Density-matrix conditions for a 12-site piece of the triangular lattice in the Hubbard model

The sites, with one orbital each, lie on a triangular grid:

   1
 2   3   4   5
       6       7   8
         9  10  11
              12

The 17 nearest-neighbour bonds are 1–2–3–4–5, 7–8, 9–10–11–12, 1–3, 3–6, 4–6, 5–7, 6–9, 7–10, 7–11, 8–11 and 10–12. The Hamiltonian is H = −t Σ hᵢⱼ + U Σ nᵢ↑nᵢ↓, where hᵢⱼ = Σσ (c†ᵢσ cⱼσ + h.c.) hops along a bond. Here t = 1 and U = 8, so energies are in units of t.

We bound E₀, the lowest energy of this finite lattice model with 10 electrons and any spin, by minimizing ⟨H⟩ under conditions that every two-electron density matrix obeys. The dual solutions are verified in interval arithmetic.

Bounds are rounded outwards (lower ones down, upper ones up). Gaps, gains and their percentages come from the printed numbers.

The one-electron levels are −3.139, −2.647, −1.334, −1.194, −0.295, −0.137, 1 (twice), 1.295, 1.485, 1.772 and 2.194, so 10 free electrons close a shell below a gap of 0.158. The best determinant found, which breaks spin symmetry with |n↑ − n↓| up to 0.93, gives E₀ ≤ −6.980 and a Lanczos vector of spin 0 over 627,264 determinants gives E₀ ≤ −9.233, a correlation energy of 2.253.

Averaged over spin rotations and the four permutations of the sites that preserve H, the one- and two-electron density matrices have 2085 distinct entries, which fix ⟨H⟩ and are tied by ⟨Σnᵢ⟩ = 10 and ⟨c†c(Σnᵢ − 10)⟩ = 0. Condition D asks for ⟨A†A⟩ ≥ 0 for every combination A of products cc, which gives blocks of 78 singlet and 66 triplet pairs. Alone, it lets all 45 electron pairs take the ground state of two electrons with the one-body terms divided by 9. That energy is at least −0.6489 for a singlet and −0.6429 for a triplet, so E₀ ≥ 45×(−0.6489) = −29.2005. This puts 7.09 electrons in one orbital.

Q does the same for c†c†, and G for c†c less a constant, with 144 charge and 144 spin operators. T1 and T2 ask for ⟨A†A + AA†⟩ ≥ 0 with A made of ccc or of c†cc, in which three-electron terms cancel. Here their terms lie on at most two sites or on one of the 26 connected triples. Symmetry splits the blocks further.

conditions | largest block | seconds | E₀ ≥ | gap/correlation energy
DQ | 39 | 4.1 | −14.189 | 220%
DG | 66 | 6.6 | −11.002 | 79%
DQG | 66 | 8.4 | −10.705 | 65%
DQG + T1 | 83 | 12 | −10.274 | 46%
DQG + T2 terms within a bond | 66 | 9.5 | −10.588 | 60%
DQG + T2 terms on any two sites | 184 | 12 | −10.129 | 40%
DQG + T1 + T2 | 256 | 29 | −9.841 | 27%

The optima found violate the missing conditions by these lowest eigenvalues, for A with a unit vector of coefficients over distinct products of spin orbitals.

optimum | Q (singlet, triplet) | G (charge, spin) | T1 (spin ½, 3/2) | T2 (spin ½, 3/2)
D | −3.9, −3.9 | −18, −28 | −3.3, −1.6 | −12, −11
DQ | imposed | −0.58, −0.69 | −0.12, −0.060 | −0.69, −0.69
DG | −0.071, −0.0069 | imposed | −0.061, −0.024 | −0.079, −0.052
DQG | imposed | imposed | −0.061, −0.017 | −0.079, −0.050
DQG + T1 | imposed | imposed | imposed | −0.046, −0.039

A most violated T2 operator at the DQG optimum has 1%, 74% and 25% of its weight on one, two and three sites. Of the 0.864 that T1 and T2 gain together, T1 alone brings 50% and T2 within bonds 14%. Taking one block out of DQG lowers its unrounded bound by 1.958 for D's singlets, 0.703 for G's spin block, 0.296 for Q's singlets, 0.094 for G's charge block and 0.028 for D's triplets, and by under 0.001 for Q's triplets. Some of the uncertified optimal moments compare with the symmetry-averaged trial state's as follows.

moment | DQ | DQG | all five | trial state
⟨n₁⟩ | 0.808 | 0.834 | 0.834 | 0.830
⟨n₃⟩ | 0.810 | 0.777 | 0.732 | 0.693
⟨n₄⟩ | 0.843 | 0.839 | 0.840 | 0.850
⟨n₅⟩ | 0.865 | 0.888 | 0.914 | 0.938
⟨n₇⟩ | 0.828 | 0.808 | 0.807 | 0.816
⟨n₁↑n₁↓⟩ | 0.005 | 0.020 | 0.025 | 0.027
⟨n₃↑n₃↓⟩ | 0.004 | 0.024 | 0.034 | 0.036
⟨n₄↑n₄↓⟩ | 0.009 | 0.024 | 0.034 | 0.039
⟨n₅↑n₅↓⟩ | 0.009 | 0.016 | 0.026 | 0.024
⟨n₇↑n₇↓⟩ | 0.007 | 0.023 | 0.034 | 0.040
⟨h₁₂⟩ | 1.349 | 0.991 | 0.984 | 1.038
⟨h₁₃⟩ | 0.877 | 0.768 | 0.768 | 0.781
⟨h₃₄⟩ | 0.780 | 0.720 | 0.758 | 0.760
⟨h₄₅⟩ | 0.977 | 0.742 | 0.719 | 0.616
⟨h₄₆⟩ | 0.913 | 0.806 | 0.813 | 0.827
⟨S₁·S₂⟩ | −1.030 | −0.400 | −0.421 | −0.460
⟨S₁·S₃⟩ | −0.372 | −0.155 | −0.130 | −0.113
⟨S₃·S₄⟩ | −0.344 | −0.145 | −0.135 | −0.121
⟨S₄·S₅⟩ | −0.579 | −0.261 | −0.257 | −0.265
natural occupation 4 | 1.867 | 1.554 | 1.562 | 1.502
natural occupation 5 | 1.030 | 0.955 | 0.951 | 1.084
natural occupation 6 | 0.726 | 0.837 | 0.865 | 0.901
natural occupation 7 | 0.133 | 0.347 | 0.406 | 0.457

As the electron number N varies, the first three rungs give these lower bounds.

N | best determinant | trial spin | E₀ ≤ | DQ | DG | DQG | last gap/correlation energy
6 | −9.549 | 1 | −11.392 | −13.089 | −11.849 | −11.761 | 20%
7 | −9.424 | 1/2 | −11.494 | −14.019 | −12.258 | −12.135 | 31%
8 | −8.731 | 0 | −11.393 | −14.736 | −12.330 | −12.166 | 29%
9 | −7.979 | 1/2 | −10.462 | −14.775 | −11.979 | −11.724 | 51%
10 | −6.980 | 0 | −9.233 | −14.189 | −11.002 | −10.705 | 65%
11 | −5.122 | 1/2 | −7.020 | −12.817 | −9.065 | −8.885 | 98%
12 | −3.216 | 0 | −4.365 | −9.841 | −5.889 | −5.669 | 113%